Moment bounds for a linear bridge between formally t₂g¹ and t₂g² ions

The cluster has eight orbitals and seven electrons, with model parameters in eV:
- ion A: orbitals xz, yz and xy at ε = 1; U = 6, J = 1
- ligand L: orbitals x and y at ε = 0; no interaction
- ion B: orbitals xz, yz and xy at ε = −1; U = 6, J = 1
Each atom has Σ εᵢnᵢ + U Σ nᵢ↑nᵢ↓, plus Kanamori's (U − 5J/2)nᵢnⱼ − 2J Sᵢ·Sⱼ + J(c†ᵢ↑c†ᵢ↓cⱼ↓cⱼ↑ + h.c.) for each pair of its orbitals. The hopping −t Σσ (c†ᵢσ cⱼσ + h.c.) has t = 0.9 for A(xz)–L(x), A(yz)–L(y), B(xz)–L(x) and B(yz)–L(y).

E(S) is this finite model's lowest energy with total spin S, measured from 2 eV, the rounded minimum without hopping. Do high-degree operators on single atoms or bilinears between atoms give the better lower bound?

Bounds are rounded outwards (lower ones down, upper ones up). Gaps and percentages come from the printed numbers.

Writing n(s) for n electrons with spin s, the interacting atoms have these lowest energies at and near their fillings:
- A: 0(0) at 0; 1(1/2) at 1; 2(0) at 7; 2(1) at 5
- B: 1(1/2) at −1; 2(0) at 3; 2(1) at 1; 3(1/2) at 9; 3(3/2) at 6

Without hopping, a lowest state has 1(1/2) on A, 4(0) on L and 2(1) on B, at 1 + 1. With it, numerical eigenvectors give E(1/2) ≤ −1.0378, E(3/2) ≤ −1.0482, E(5/2) ≤ 3.4859 and E(7/2) ≤ 8.8798. For certified lower bounds we minimize ⟨H⟩ over symmetric moments that make ⟨X†Y⟩ positive semidefinite for X and Y in one list for the whole cluster, in a state annihilated by Σnᵢ − 7, by the total Sᶻ − S and S⁺, and by operators that lead to an impossible sector. The list always has 1, c, c† and the bilinears within each atom.

One route adds the bilinears between atoms, which gives the D, Q and G conditions. The other makes each interacting atom's density matrix positive, and adds the spin-½ parts of its cubic operators c†cc and quintic ones c†c†ccc, with adjoints, in which just one orbital, a hopping one, appears an odd number of times. For example, with A's orbitals numbered in order, the commutator of c₁↑ with that atom's energy is c₁↑ + 6n₁↓c₁↑ + 3n₂↑c₁↑ + 4n₂↓c₁↑ − S⁻₂c₁↓ + c†₁↓c₂↓c₂↑ + 3n₃↑c₁↑ + 4n₃↓c₁↑ − S⁻₃c₁↓ + c†₁↓c₃↓c₃↑. Spin dressing adds Sᶻc↑ + S⁻c↓, with an ion's spin and another atom's hopping electron.

constraints | moments for each S | seconds | E(1/2) ≥ | E(3/2) ≥ | gap/|E(3/2)|
atomic density matrices | 232, 232 | 0.4 | −1.483 | −1.483 | 41%
those + cubic | 386, 386 | 0.8 | −1.247 | −1.1255 | 7.4%
those + cubic + quintic | 1792, 1792 | 16 | −1.185 | −1.1051 | 5.4%
DQG | 366, 366 | 0.9 | −1.0682 | −1.0649 | 1.6%
DQG + atomic density matrices | 442, 442 | 1.3 | −1.0624 | −1.0571 | 0.85%
both routes | 1946, 1946 | 19 | −1.0477 | −1.0515 | 0.31%
both + spin dressing | 2312, 2312 | 34 | −1.0474 | −1.0513 | 0.30%

For the quartet, which hopping takes down to −1.05 eV, the atomic route leaves 3.4 times the gap that DQG does. The trial states put the doublet 10.4 meV above the quartet, and the table proves at least 0.8 meV. These are some uncertified optimal moments for S = 3/2, each rounded on its own, where a hop is Σσ (c†c + h.c.).

mean of | first row | with cubic | DQG | last row | trial state, symmetrized
electrons in A(xz) | 0.559 | 0.102 | 0.159 | 0.076 | 0.073
electrons in A(xy) | 0.194 | 0.992 | 0.895 | 0.998 | 1.000
electrons in L(x) | 1.844 | 1.891 | 1.906 | 1.904 | 1.905
electrons in B(xz) | 0.559 | 0.511 | 0.504 | 0.521 | 0.522
electrons in B(xy) | 0.882 | 1.000 | 0.968 | 0.999 | 1.000
spin squared on A | 1.141 | 0.958 | 0.967 | 0.900 | 0.895
spin squared on B | 2.000 | 1.986 | 1.929 | 2.027 | 2.029
hop A(xz)–L(x) | 0.759 | 0.719 | 0.653 | 0.709 | 0.707
hop L(x)–B(xz) | 0.759 | 0.475 | 0.437 | 0.398 | 0.394
spin product of A and B | 0.422 | 0.514 | 0.533 | 0.517 | 0.516

Scaling every hopping changes the comparison as follows.

S | factor | E(S) ≤ | with cubic | gap | DQG | gap
1/2 | 0.25 | −0.0694 | −0.0784 | 13% | −0.1444 | 108%
1/2 | 0.5 | −0.2735 | −0.3175 | 16% | −0.3285 | 20%
1/2 | 2 | −3.6082 | −4.332 | 20% | −3.709 | 2.8%
1/2 | 4 | −11.0234 | −12.537 | 14% | −11.224 | 1.8%
3/2 | 0.25 | −0.0694 | −0.0725 | 4.5% | −0.1437 | 107%
3/2 | 0.5 | −0.2743 | −0.2895 | 5.5% | −0.3261 | 19%
3/2 | 2 | −3.7010 | −3.970 | 7.3% | −3.7421 | 1.1%
3/2 | 4 | −11.3250 | −11.833 | 4.5% | −11.3889 | 0.56%